The C4–C5 π bond order in 3-borylpyridine from density matrices under an energy cap

3-Borylpyridine, C₅H₆BN, is the planar ring N–CH–C(BH₂)–CH–CH–CH, numbered 1 to 6 in that order, with B7 on C3. The ring atoms lie on a circle in the yz plane, with z pointing from its centre to N1 and numbers increasing from +z towards +y, and outside bonds are radial (120° angles within substituents). It has N1–C2 = 1.33, C2–C3 = 1.42, C3–C4 = 1.41, C4–C5 = 1.39, C5–C6 = 1.40, C6–N1 = 1.33, C3–B7 = 1.55, C–H = 1.09 and B–H = 1.19 Å. Ĥ is the Coulomb Hamiltonian of 6 π electrons (42 more are frozen) in 7 orbitals: π₁² π₂² π₃² of Hartree–Fock (RHF) in cc-pVDZ, and the 4 virtual π combinations closest to the STO-3G space. Its rounded integrals define a finite-basis problem, not the continuum one. Energies are in mEh, with totals counted from E(RHF) = −271.971 Eh. The Fock levels are π₁ −542 (28% on N1), π₂ −385 (34% on C4), π₃ −352 (27% on C5), π₄ 142 (46% on B7), π₅ 216 (30% on C2), π₆ 295 (41% on B7) and π₇ 461 (24% on C3). Percentages are uncertified weights of orbitals on atoms and, below, of vectors in excitations i → a of the RHF determinant (only the largest are listed).

ψ is the lowest of 490 ¹A′ states (in Cs), and A is the C4–C5 π bond order, ½(u†v + v†u) summed over spin, for their atomic p_x orbitals u and v. Operators are projected on these states. Atomic orbitals are the valence STO-3G functions, projected on the active orbitals and Löwdin-orthogonalized. Enclose ⟨A⟩ in ψ by semidefinite programs over the 665 elements of the one- and two-electron density matrices, given the electron number N, the spin S and an upper bound U on the energy. Bounds are rounded outwards. Widths are taken from the printed bounds; other table entries, intermediate steps and diagnostics use unrounded values.

The one-electron matrix of A has the rounded eigenvalues −0.5, 0 (×5), 0.5. Filling the unrounded ones from either end with 3 pairs gives A₋ = −1 ≤ A ≤ A₊ = 1. Shell by shell, RHF gives 2×0.1105 (π₁) + 2×0.2068 (π₂) + 2×0.0220 (π₃) ≈ 0.679. Every state has ⟨O†O⟩ ≥ 0 for O ~ aa (D), a†a† (Q) and a†a (G), and ⟨O†O + OO†⟩ ≥ 0 for aaa (T1). For O ~ a†a that keep its spin and spatial symmetry, the eigenstate ψ also obeys 21 Brillouin equations ⟨[Ĥ, O]⟩ = 0 (B) and, being the lowest, stability, ⟨[O†, [Ĥ, O]]⟩ ≥ 0 (St). So ⟨A⟩ lies between the extremes of A over all density matrices that pass these tests and have ⟨Ĥ⟩ ≤ U; no gap is needed. With U = −68.03, from full CI, verified dual solutions give these intervals, whose widths are in units of 0.0360, the distance from RHF's 0.6785 to the uncertified true 0.6425:
conditions | largest block | seconds | energy ≥ | ⟨A⟩ | width
D and occupations ≤ 2 | 28 | 1.3 | −1055 | [A₋, A₊] | 56
DQ | 28 | 1.9 | −318 | [−0.30, 0.95] | 35
DQG | 49 | 4.0 | −80 | [0.47, 0.78] | 8.6
DQG + B | 49 | 4.3 | −80 | [0.54, 0.72] | 5.0
DQG + T1 | 112 | 11 | −70.6 | [0.56, 0.72] | 4.4
DQG + T1 + B | 112 | 11 | −70.6 | [0.597, 0.681] | 2.3

B removes 42% of the DQG width. It cannot raise the energy bound, since the relaxed set is closed under orbital rotations. T1 takes the distance from that bound to U from 11.97 to 2.57, for which a square-root law predicts a width of 0.31×√(2.57/11.97) ≈ 0.14; it is 0.16. Keeping occupations between 0 and 2, DQG + B gives [0.49, 0.75] without D, [0.53, 0.73] without Q and [−0.29, 0.89] without G.

On states of this N and S, with the squares O†O sorted by O's spin, the DQG certificates read, with rounded multipliers, A − 0.47 ⪰ 0.00742(U − Ĥ) + squares, whose mean in ψ includes 36% from singlet G, 26% from triplet G and 15% from singlet D; and 0.78 − A ⪰ 0.00549(U − Ĥ) + squares, whose mean in ψ includes 29% from singlet G, 28% from triplet G and 20% from triplet D. DQG's extreme one-electron density matrices (uncertified) differ most in:
element | of A | at the minimum | in ψ | at the maximum
π₃–π₅ | 0.125 | −0.124 | 0.013 | 0.149
π₂–π₄ | 0.098 | −0.100 | 0.019 | 0.136
π₃–π₄ | 0.094 | −0.126 | −0.027 | 0.077
π₂–π₆ | 0.104 | −0.087 | 0.007 | 0.103
The minimum has |⟨[Ĥ, O]⟩| = 68 for the rotation of π₃ into π₅, and a violated doublet T1 condition, led by a(π₂) a(π₂) a(π₅). The maximum has |⟨[Ĥ, O]⟩| = 67 for the rotation of π₃ into π₅, and a violated doublet T1 condition, led by a(π₁) a(π₁) a(π₅).

Looser caps give these intervals, beside the extremes over genuine states under the same cap:
cap U | all ¹A′ states (uncertified) | DQG | DQG + B | DQG + B + St
none | – | [A₋, A₊] | [−1.00, 1.00] | [−0.13, 0.96]
0 (RHF) | [0.20, 0.93] | [0.17, 0.94] | [0.32, 0.84] | [0.32, 0.84]
−63.7 (CISD) | [0.54, 0.73] | [0.44, 0.80] | [0.52, 0.73] | [0.52, 0.73]
−68.03 (full CI) | [0.6392, 0.6459] | [0.47, 0.78] | [0.54, 0.72] | [0.54, 0.72]

Under the RHF cap, DQG + B gives a narrower interval than perfect knowledge of which density matrices belong to states would. With no cap, B and St leave 55% of DQG's interval, and B alone 100%.